The dipole moment μ_z of triplet ozone from energy bounds alone

Ozone, O₃, lies in the yz plane, with z pointing from O along the bisector of its two equal bonds. It has O–O′ = 1.29 Å and ∠O′OO′ = 130°. Ĥ is the Coulomb Hamiltonian of 18 electrons (6 more are frozen) in 11 orbitals: 3a₁² 2b₂² 4a₁² 5a₁² 1b₁² 3b₂² 1a₂² 4b₂² 6a₁¹ 2b₁¹ of Hartree–Fock (ROHF) in cc-pVDZ, and the lowest of the 2 virtual combinations closest to the STO-3G space. Its rounded integrals define a finite-basis problem, not the continuum one. Energies are in mEh, with totals counted from E(ROHF) = −224.237 Eh. The spin-averaged Fock levels are 3a₁ −1715 (58% on O), 2b₂ −1434 (75% on O′), 4a₁ −1074 (70% on O′), 5a₁ −790 (52% on O), 1b₁ −782 (52% on O′), 3b₂ −774 (68% on O′), 1a₂ −554 (100% on O′), 4b₂ −525 (100% on O′), 6a₁ −310 (74% on O′), 2b₁ −255 (52% on O) and 7a₁ 326 (66% on O′). Percentages are uncertified weights of orbitals on sets of like atoms and, below, of vectors in excitations i → a of the ROHF determinant (only the largest are listed).

ψ is the lowest of 369 ³B₁ states (in C₂v), and A is the dipole moment μ_z, Σqz over all charges q, about the centre of nuclear charge (in D). Operators are projected on these states. Enclose ⟨A⟩ in ψ from the concavity of the lowest energy of Ĥ + λA, using a sharp floor under the second level and these trial states, found anew at each λ in fixed orbitals: Ritz vectors in the Hartree–Fock determinant's Krylov spaces. Bounds are rounded outwards. Widths are taken from the printed bounds; other table entries, intermediate steps and diagnostics use unrounded values.

As exceptions, the worked example's bounds on ⟨A⟩, its δ, each λ* and ratios quoted in the text come from the printed numbers. The Ritz bound U is rounded up, and Temple's L down.

Shell by shell, ROHF gives −1×10⁻⁵ (frozen electrons) + 2×0.5824 (3a₁) − 2×0.1347 (2b₂) − 2×0.1757 (4a₁) + 2×0.9326 (5a₁) + 2×0.3646 (1b₁) − 2×0.4430 (3b₂) − 2×0.8261 (1a₂) − 2×0.7338 (4b₂) − 0.0860 (6a₁) + 0.4899 (2b₁) ≈ −0.46. A's spectrum lies between A₋ = −10.7 and A₊ = 7.8. With ψ as a trial state, the lowest ³B₁ level of Ĥ + λ(A + 0.5) obeys E₀(λ) ≤ E₀(0) + λ(⟨A⟩ + 0.5). So ⟨A⟩ is enclosed by a Ritz bound U ≥ E₀(0) and Temple's L = E − σ²/(β − E) ≤ E₀(±λ), where E and σ are a trial state's mean energy and spread. β is the second level (at λ = 0, 40% 5a₁ → 6a₁) rounded down, and is proved by an untimed Cholesky factorization after lifting the lowest state. λ is in mEh per D.

Krylov 4 (4 functions) has U = −110.0. At λ = 50, L = −123.78 − 72.041²/(91 + 123.78) ≈ −148.0, so ⟨A⟩ ≥ −0.5 + (−148.0 + 110.0)/50 ≈ −1.3. At λ = −50, L = −148.35 − 112.35²/(66 + 148.35) ≈ −207.3, so ⟨A⟩ ≤ −0.5 + (−110.0 + 207.3)/50 ≈ 1.5.
λ | E | σ | β | L | ⟨A⟩
−200 | −488.5 | 226 | −322 | −796.4 | ≤ 3.0
−100 | −231.6 | 150 | −16 | −335.6 | ≤ 1.8
−50 | −148.4 | 112 | 66 | −207.3 | ≤ 1.5
−20 | −119.3 | 89.7 | 96 | −156.7 | ≤ 1.9
−10 | −113.6 | 82.8 | 103 | −145.3 | ≤ 3.1
0 | −110.1 | 76.8 | 107 | −137.3 | –
10 | −108.6 | 72.1 | 108 | −132.7 | ≥ −2.8
20 | −109.3 | 69.2 | 107 | −131.4 | ≥ −1.6
50 | −123.8 | 72.0 | 91 | −148.0 | ≥ −1.3
100 | −188.9 | 101 | 35 | −234.9 | ≥ −1.8
200 | −447.8 | 189 | −272 | −650.2 | ≥ −3.3

Summed over excited states, the uncertified curvature −E₀″(0) is χ = 2×0.677²/225 (40% 5a₁ → 6a₁) + 2×0.871²/428 (56% 3b₂ 1a₂ → 6a₁ 2b₁) + 2×1.22²/566 (38% 4a₁ → 6a₁) + 2×0.710²/588 (41% 1a₂ 4b₂ → 2b₁ 7a₁) + … ≈ 0.0235. If the uncertainty δ = U − L(0) = 27.3 and χ stayed constant, ±λ would give a width of 2δ/λ + χλ, which is least, 2.3, at λ* = √(54.6/0.0235) ≈ 48. Of the actual 2.8, rounding aside, about 46% comes from the errors of L, 43% from curvature and the rest from the error of U. Upper bounds E cannot replace L: doing so at λ = ±5 would claim [−0.301, −0.195], and miss the true −0.107.

For each trial space, trying round λ in a range set by λ*, the excitation gap and A's spread, and with the width in units of 0.356, the distance from ROHF's −0.463 to the uncertified true −0.107:
trial | dimension | ms each | δ | λ* | best λ tried | lower | upper | width
ROHF | 1 | <0.1 | 1400 | 350 | ±50 | A₋ | A₊ | 52
Krylov 2 | 2 | 0.2 | 190 | 130 | ±50 | −6 | 7 | 37
Krylov 4 | 4 | 0.4 | 27 | 48 | ±50 | −1.3 | 1.5 | 7.9
Krylov 6 | 6 | 0.6 | 7.6 | 25 | ±20 | −0.7 | 0.7 | 3.9
Krylov 8 | 8 | 0.8 | 1.5 | 11 | ±10 | −0.37 | 0.18 | 1.5
Krylov 12 | 12 | 1 | 0.032 | 1.7 | ±2 | −0.147 | −0.066 | 0.23
Krylov 16 | 16 | 1 | 0.0011 | 0.31 | ±0.2 | −0.116 | −0.099 | 0.048

From Krylov 4 to Krylov 16, δ shrinks 25000-fold and the width 160-fold. The ROHF value, −0.4635, is first excluded by Krylov 8, and Krylov 16 proves that correlation in this space raises ⟨A⟩ by 0.347 to 0.365 D. ⟨A⟩ is negative, as Krylov 12 is the first to prove. Of the uncertified shift, 0.356, changes of occupation (chiefly 1a₂ −0.079, 4b₂ −0.089, 6a₁ +0.091, 2b₁ +0.102 and 7a₁ +0.069) supply 0.120. The other 0.236 is off-diagonal, A_pq times the density matrix, with its largest terms from 1b₁–2b₁ (2×1.34×0.0804 ≈ 0.22), 5a₁–6a₁ (2×0.973×0.0387 ≈ 0.075) and 5a₁–7a₁ (2×0.752×(−0.0224) ≈ −0.034).

Varying O–O′, with new orbitals but λ kept near its best value above, Krylov 16 gives:
O–O′ | ROHF value | β − U | δ | λ | lower | upper
1.10 Å | −0.77 | 364 | 6.8×10⁻⁵ | ±0.2 | −0.5625 | −0.5578
1.29 Å | −0.46 | 224 | 0.0011 | ±0.2 | −0.116 | −0.099
1.50 Å | −0.61 | 129 | 0.023 | ±1 | 0.030 | 0.107
1.70 Å | −0.88 | 109 | 0.013 | ±1 | −0.536 | −0.479
2.10 Å | −0.45 | 180 | 3.4×10⁻⁵ | ±0.2 | −0.4385 | −0.4354

So ⟨A⟩ is higher at 1.50 Å than at any other value shown, and it has opposite signs at 1.29 Å and 1.50 Å.